Temple and Schur bounds for Fe₄ as a cubane

Sites 1, 3, 4 are Fe³⁺ (s = 5/2); site 2 is Fe²⁺ (s = 2). H = Σ J Sᵢ·Sⱼ over 6 bonds (model values, cm⁻¹):
J = 10 on 1–2, 1–3, 1–4, 2–3
J = 9 on 3–4
J = 6 on 2–4
Bound E(S), the lowest energy of total spin S, and find the ground state's spin.

Bounds are rounded outwards (lower ones down, upper ones up), and the squared elements w and the terms of Schur's sum are rounded up. Errors and differences come from the printed numbers.

With S(…) summing spins, H is H₀ = 6 S₂·S₄ + 9 S(2,4)·S₃ + 10 S₁·S(2,3,4) plus V = S₂·S₃. If S(2,4) and S(2,3,4) have spins a and b, H₀ has Kambe's levels ε = −1.5 a(a+1) − 0.5 b(b+1) + 5 S(S+1) − 127.375. Also S₂·S₃ ≥ −2×(5/2 + 1) = −7.

By Weyl, a sector's nth level is at least its nth ε − 7; ρ is this bound for n = 2. Its first Kambe state has ⟨H⟩ = η ≥ E, where each bond of V adds J × projection factors × the dot product of the groups it joins. V's squared elements w to other states follow from 6j symbols, and only nonzero ones are listed. Temple gives E ≥ η − Σw/(ρ − η) if η < ρ. The Schur complement gives E ≥ L if L < ρ and Σ w/(ε − 7 − L) ≤ η − L.

S = 1/2, 10 multiplets: (a, b) = (9/2, 3) at ε = −166.75, (9/2, 2) at −163.75, (7/2, 3) at −153.25, (7/2, 2) at −150.25, …
  η = −166.75 + 1×(4/9)×(−43/4) = −6175/36, between −171.5278 and −171.5277, and ρ = −170.75.
  To (7/2, 3) at −153.25: w < 3.396
  Temple: E ≥ −171.5278 − 3.396/0.7777 ≥ −175.895, worse than Weyl's −173.75.
  Schur: L = −171.822 works, as 3.396/11.572 ≤ 0.2935 ≤ 0.2942.

S = 3/2, 17 multiplets: (a, b) = (9/2, 4) at ε = −155.75, (9/2, 3) at −151.75, (9/2, 2) at −148.75, (7/2, 4) at −142.25, …
  η = −155.75 + 1×(4/9)×(−27/4) = −158.75, and ρ = −158.75.
  To (7/2, 4) at −142.25: w = 5
  Temple fails, as η ≥ ρ.
  Schur: L = −159.251 works, as 5/10.001 ≤ 0.5 ≤ 0.501.

Diagonalization certifies −171.745169 ≤ E(1/2) ≤ −171.745168. Errors from that upper end, relative to η − E ≈ −171.5277 + 171.745168 = 0.217468, with Schur and Ritz keeping the lowest Kambe states exactly:
  Weyl: ≥ −173.75 (922%)
  Temple: ≥ −175.895 (1908%)
  1 to 2 states: ≥ −171.822 (35%), ≤ −171.5277 (100%)
  3 states: ≥ −171.7463 (0.52%), ≤ −171.7411 (1.9%)
  5 states: ≥ −171.745181 (<0.01%), ≤ −171.745115 (0.024%)
Second-order perturbation theory, −171.5277 − 3.396/13.5 ≈ −171.779, is too low by 16% of η − E.

For other spins Weyl gives E(5/2) ≥ −142.75 from (9/2, 5), E(7/2) ≥ −113.75 from (9/2, 6), E(9/2) ≥ −75.75 from (9/2, 7), and no less for the rest. So S = 1/2 is lowest, by between −159.251 + 171.745168 = 12.494168 and −158.75 + 171.745169 = 12.995169 cm⁻¹.